Handy–Bessis bounds for a symmetric top in the potential −20 cos²θ, with M = 3 and K = −1

A symmetric top, whose axis is at an angle θ to a field, has H = J² + V with V = −20 cos²θ. Energies are in units of the rotational constant B, and leave out the constant (A − B)K². The angular momentum is M = 3 about the field and K = −1 about the axis, and J is not truncated. Bound the lowest level of this sector, E₀.

Bounds, including derived ones, are rounded outwards (lower ones down, upper ones up). Widths come from the printed numbers.

Let z = cos θ, with a prime for d/dz. The lowest state has no node, so μₜ = ∫zᵗ Gψ dz, with G = (1 − z)² (1 + z), are the moments of a positive measure. For a test function Gh, (H − E)Gh = GR with
  R = (z² − 1)h″ + (8z + 2)h′ + (−20z² + 12 − E)h.
At E = E₀, ∫GRψ dz = 0. Taking h = zᵗ gives
  −20μₜ₊₂ + [(t + 3)(t + 4) − E]μₜ + 2tμₜ₋₁ − t(t − 1)μₜ₋₂ = 0
With μ₀ = 1, in terms of E and μ₁,
  μ₂ = 0.6 − 0.05E
  μ₃ = 0.1 + μ₁ − 0.05Eμ₁
  μ₄ = (320 − 42E + E² + 80μ₁)/400
  μ₅ = (156 − 8E + 720μ₁ − 62Eμ₁ + E²μ₁)/400
  μ₆ = (15360 − 2432E + 98E² − E³ + 7680μ₁ − 240Eμ₁)/8000

Their Hankel matrix must be positive, also when weighted by 1 − z². For instance,
  μ₂ − μ₁² = 0.6 − 0.05E − μ₁² ≥ 0
  μ₂μ₄ − μ₃² = (3760 − 824E + 54E² − E³ − 640μ₁ − 8000μ₁² + 800Eμ₁² − 20E²μ₁²)/8000 ≥ 0
Where that fails, some h has R > 0, which the integral above forbids at E₀. At E = 6.3,
  h = z⁴ + 0.6z² − 0.26z + 0.4
  h′ = 4z³ + 1.2z − 0.26
  h″ = 12z² + 1.2
  R = −20z⁶ + 37.7z⁴ + 13.2z³ − 5.78z² − 1.162z + 0.56
R is positive for −1 < z < 1, with minimum 0.083 at z ≈ −0.475. As h > 0 too, the local energy E + R/h exceeds E, and E₀ > 6.3 (Barta).
At E = 6.93,
  h = z⁶ + 1.3z⁴ − 1.2z³ + 2.15z² − 1.17z + 1.32
  h′ = 6z⁵ + 5.2z³ − 3.6z² + 4.3z − 1.17
  h″ = 30z⁴ + 15.6z² − 7.2z + 4.3
  R = −20z⁸ + 57.07z⁶ + 36z⁵ − 9.209z⁴ − 8.284z³ + 0.4005z² + 0.5081z + 0.0524
R is positive for −1 < z < 1, with minimum 0.0064 at z ≈ −0.154. Also h > 0, so E₀ > 6.93.
At E = 10,
  h = −z² + z − 1
  h′ = −2z + 1
  h″ = −2
  R = 20z⁴ − 20z³ + 6z + 2
R is positive for −1 < z < 1, with minimum 0.88 at z ≈ −0.271. Here h < 0, so the local energy E + R/h is below E, and E₀ < 10.
At E = 6.99,
  h = −z⁶ + 1.4z⁵ − 2z⁴ + 2.8z³ − 4.2z² + 2.58z − 2.69
  h′ = −6z⁵ + 7z⁴ − 8z³ + 8.4z² − 8.4z + 2.58
  h″ = −30z⁴ + 28z³ − 24z² + 16.8z − 8.4
  R = 20z⁸ − 28z⁷ − 43.01z⁶ + 23.014z⁵ + 29.98z⁴ + 2.428z³ − 2.042z² − 0.0342z + 0.0831
R is positive for −1 < z < 1, with minimum 0.0027 at z ≈ −0.701. Here h < 0, so the local energy E + R/h is below E, and E₀ < 6.99.
The table has the best bounds found as more moments are used, each with an exactly checked h. Diagonalization guides the search for E. The interval's width is relative to the first excitation energy in this sector, E₁ − E₀ ≈ 7.75.

moments up to | matrix size | E₀ | width | seconds
z² | 2 | [−8.1, 12.1] | 2.6 | 0.02
z⁴ | 3 | [3.1, 8.9] | 0.75 | 0.03
z⁶ | 4 | [6.52, 7.30] | 0.10 | 0.03
z⁸ | 5 | [6.936, 6.985] | 0.0063 | 0.03
z¹⁰ | 6 | [6.9610, 6.9631] | 2.7×10⁻⁴ | 0.04
z¹² | 7 | [6.962081, 6.962140] | 7.6×10⁻⁶ | 0.04
z¹⁴ | 8 | [6.9621101, 6.9621114] | 1.7×10⁻⁷ | 0.05

With moments up to z⁶: without the matrix weighted by 1 − z², only E₀ ≤ 7.35 is found.

Perturbation theory about the free top multiplies its lowest state by 1 + h₁ + h₂ + …, with
  h₁ = (−5z + 10z²)/9
  h₂ = (−3175z + 3200z² − 5400z³ + 5400z⁴)/10692
Its partial sums, of the terms as rounded, compare with the best bounds on E₀ as follows.

order | energy term | sum | (sum − nearer bound)/(E₁ − E₀)
0 and 1 | 26/3 ≈ 8.66667 | 8.66667 | 0.22
2 | −2125/1782 ≈ −1.19248 | 7.47419 | 0.066
3 | ≈ −0.49212 | 6.98207 | 0.0026
4 | ≈ −0.11864 | 6.86343 | −0.013
5 | ≈ 0.03464 | 6.89807 | −0.0083
6 | ≈ 0.05535 | 6.95342 | −0.0011

Let E* be the lowest level for M = 4. With test functions (1 − z)^(5/2) (1 + z)^(3/2) h,
  R = (z² − 1)h″ + (10z + 2)h′ + (−20z² + 20 − E)h
  −20μₜ₊₂ + [(t + 4)(t + 5) − E]μₜ + 2tμₜ₋₁ − t(t − 1)μₜ₋₂ = 0
  μ₂ = 1 − 0.05E
  μ₃ = 0.1 + 1.5μ₁ − 0.05Eμ₁
  μ₄ = (800 − 62E + E² + 80μ₁)/400
At E = 16.2,
  h = z⁴ + z² − 0.3z + 0.76
  h′ = 4z³ + 2z − 0.3
  h″ = 12z² + 2
  R = −20z⁶ + 35.8z⁴ + 14z³ − 1.4z² − 0.14z + 0.288
R is positive for −1 < z < 1, with minimum 0.057 at z ≈ −0.385. Also h > 0, so E* > 16.2.
At E = 16.8,
  h = −z⁴ + 1.3z³ − 2z² + 1.2z − 1.98
  h′ = −4z³ + 3.9z² − 4z + 1.2
  h″ = −12z² + 7.8z − 4
  R = 20z⁶ − 26z⁵ − 15.2z⁴ + 18.96z³ + 9z² + 0.04z + 0.064
R is positive for −1 < z < 1, with minimum 0.064 at z ≈ −0.00224. Here h < 0, so the local energy E + R/h is below E, and E* < 16.8.
Moments up to z¹⁴ put E* in [16.61631055, 16.61631088], and E* − E₀ in [9.65419915, 9.65420078].